The monomer–dimer gas on a three-dimensional net with coordination 5 and 8

The infinite net has sites A, B and C in each cell (r₁,r₂,r₃). The bonds are A–B(−1,0,0), A–B(−1,−1,0), A–C, A–C(0,0,−1), A–C(0,−1,−1), B–C, B–C(0,1,0), B–C(0,0,−1), C–C(1,0,0) and their translates, where a bare letter means cell 0. Dimers cover bonds, no two sharing a site, with activity z = 1/2. Bound the pressure p = lim (ln Z)/N per site.

Bounds are rounded outwards (lower ones down, upper ones up). Gaps and percentages come from the printed numbers.

By Heilmann–Lieb the matching polynomial's roots are real, with squares x ≤ 4(8 − 1) = 28. So p is the mean of g(x) = ½ ln(1 + (1/2)x), whose derivatives alternate in sign. By Godsil, ⟨xᵏ⟩ counts closed walks of length 2k on the tree of self-avoiding paths.

From A or B, the paths of 1, 2, … steps number 5, 29, 152, 750, 3858, and the closed walks of 2, 4, … steps 5, 5² + 2×4 + 3×7 = 54, 5³ + 2×5×29 + 2×4² + 3×7² + 152 = 746, then 11546 and 190492.
From C, the paths of 1, 2, … steps number 8, 38, 194, 1002, 4986, and the closed walks of 2, 4, … steps 8, 8² + 6×4 + 2×7 = 102, 8³ + 2×8×38 + 6×4² + 2×7² + 194 = 1508, then 24110 and 404884.
With nine rings of 4 bonds per cell, the mean first departs from that on the tree of all non-reversing paths at k = 4: 15758 − 8×9/3 = 15734.

For k = 0, 1, …, the moments mₖ = ⟨xᵏ⟩ begin 1, 6, 70, 1000, 15734, 261956, 4527000, 80337088. The means of (28 − x)xᵏ begin 22, 98, 960, 12266, 178596, 2807768.

A Gauss, Radau or Lobatto rule replaces the spectrum by a few weighted nodes with the same moments up to order K, fixing none, one or both ends of x's range as nodes. The others are the roots of a polynomial that is orthogonal under the weight which vanishes at those ends. The rule integrates a Hermite interpolant of g, whose remainder has one sign, so rules with a node at 0 give lower bounds and the others upper bounds.
K = 1: Lobatto gives (11/14) g(0) + (3/14) g(28), so p ≥ 0.290.
   Gauss gives g(6), so p ≤ 0.694.
K = 2: Radau gives (17/35) g(0) + (18/35) g(35/3), so p ≥ 0.494.
   Radau gives (242/259) g(49/11) + (17/259) g(28) ≈ 0.5474 + 0.0889, so p ≤ 0.637.
K = 3: Lobatto gives 0.4284 g(0) + 0.54956 g(480/49) + 0.02202 g(28) ≈ 0 + 0.4876 + 0.0298, so p ≥ 0.517.
   Gauss, from the roots of 17x² − 290x + 550, gives 0.6990 g(2.173) + 0.3010 g(14.89) ≈ 0.2571 + 0.3211, so p ≤ 0.579.
K = 4: Radau, from the roots of 275x² − 6101x + 25345, gives 0.3152 g(0) + 0.4860 g(5.535) + 0.1988 g(16.65) ≈ 0 + 0.322 + 0.222, so p ≥ 0.544.
   Radau, from the roots of 2879x² − 43943x + 70117, gives 0.6492 g(1.810) + 0.3435 g(13.45) + 0.007284 g(28) ≈ 0.2092 + 0.3511 + 0.0099, so p ≤ 0.571.
K = 5: Lobatto, from the roots of 70117x² − 1431762x + 5249351, gives 0.2890518 g(0) + 0.4744024 g(4.78998) + 0.2340803 g(15.6296) + 0.002465484 g(28) ≈ 0 + 0.2899 + 0.2547 + 0.0033, so p ≥ 0.547.
   Gauss, from the roots of 7989x³ − 220196x² + 1469081x − 1389766, gives 0.521584 g(1.12935) + 0.3396 g(8.673) + 0.1388 g(17.76) ≈ 0.1168 + 0.2843 + 0.1590, so p ≤ 0.561.
K = 6: Radau, from the roots of 99269x³ − 3250691x² + 29670994x − 64696171, gives 0.2311 g(0) + 0.414536 g(3.18187) + 0.25256 g(11.082) + 0.10183 g(18.482) ≈ 0 + 0.19732 + 0.23717 + 0.11845, so p ≥ 0.5529.
   Radau, from the roots of 3034669x³ − 78255369x² + 475809902x − 396703005, gives 0.4902 g(0.9882) + 0.34287 g(7.7668) + 0.166133 g(17.0321) + 0.0008218 g(28) ≈ 0.09841 + 0.27187 + 0.18715 + 0.00111, so p ≤ 0.5586.

Gaps are relative to the last row's midpoint, p ≈ 0.555, and K = 9 is skipped.
K | p ≥ | p ≤ | gap/p
6 | 0.5529 | 0.5586 | 1.0%
7 | 0.5536 | 0.5564 | 0.50%
8 | 0.5547 | 0.5561 | 0.25%
10 | 0.55514 | 0.55547 | 0.059%
These rules and 10 exact moments took 1 s. The Mayer series begins 3/2 − 35/8 + 125/6 − 7867/64 ≈ −105.0, with growing terms. At K = 8, knowing only x ≤ 56 gives p ≤ 0.5563, and having no ceiling p ≤ 0.5564, which multiply the gap by 1.1 and 1.2.

The covered share of the sites is ρ = ⟨zx/(1 + zx)⟩. Its derivatives in x alternate too, and the rules without the top node are Padé approximants. These are the first few.
ρ ≤ 6z/(1 + 6z) = 0.7500
ρ ≥ 18z/(3 + 35z) ≥ 0.4390
ρ ≤ (102z + 550z²)/(17 + 290z + 550z²) ≤ 0.6294
ρ ≥ (1650z + 17356z²)/(275 + 6101z + 25345z²) ≥ 0.5344
ρ ≤ (47934z + 761946z² + 1389766z³)/(7989 + 220196z + 1469081z² + 1389766z³) ≤ 0.5890
K = 10 gives 0.5698 ≤ ρ ≤ 0.5720. The Bethe approximation, which ignores rings, gives p ≈ 0.55489, and that lies 0.045% of p below the lower bound.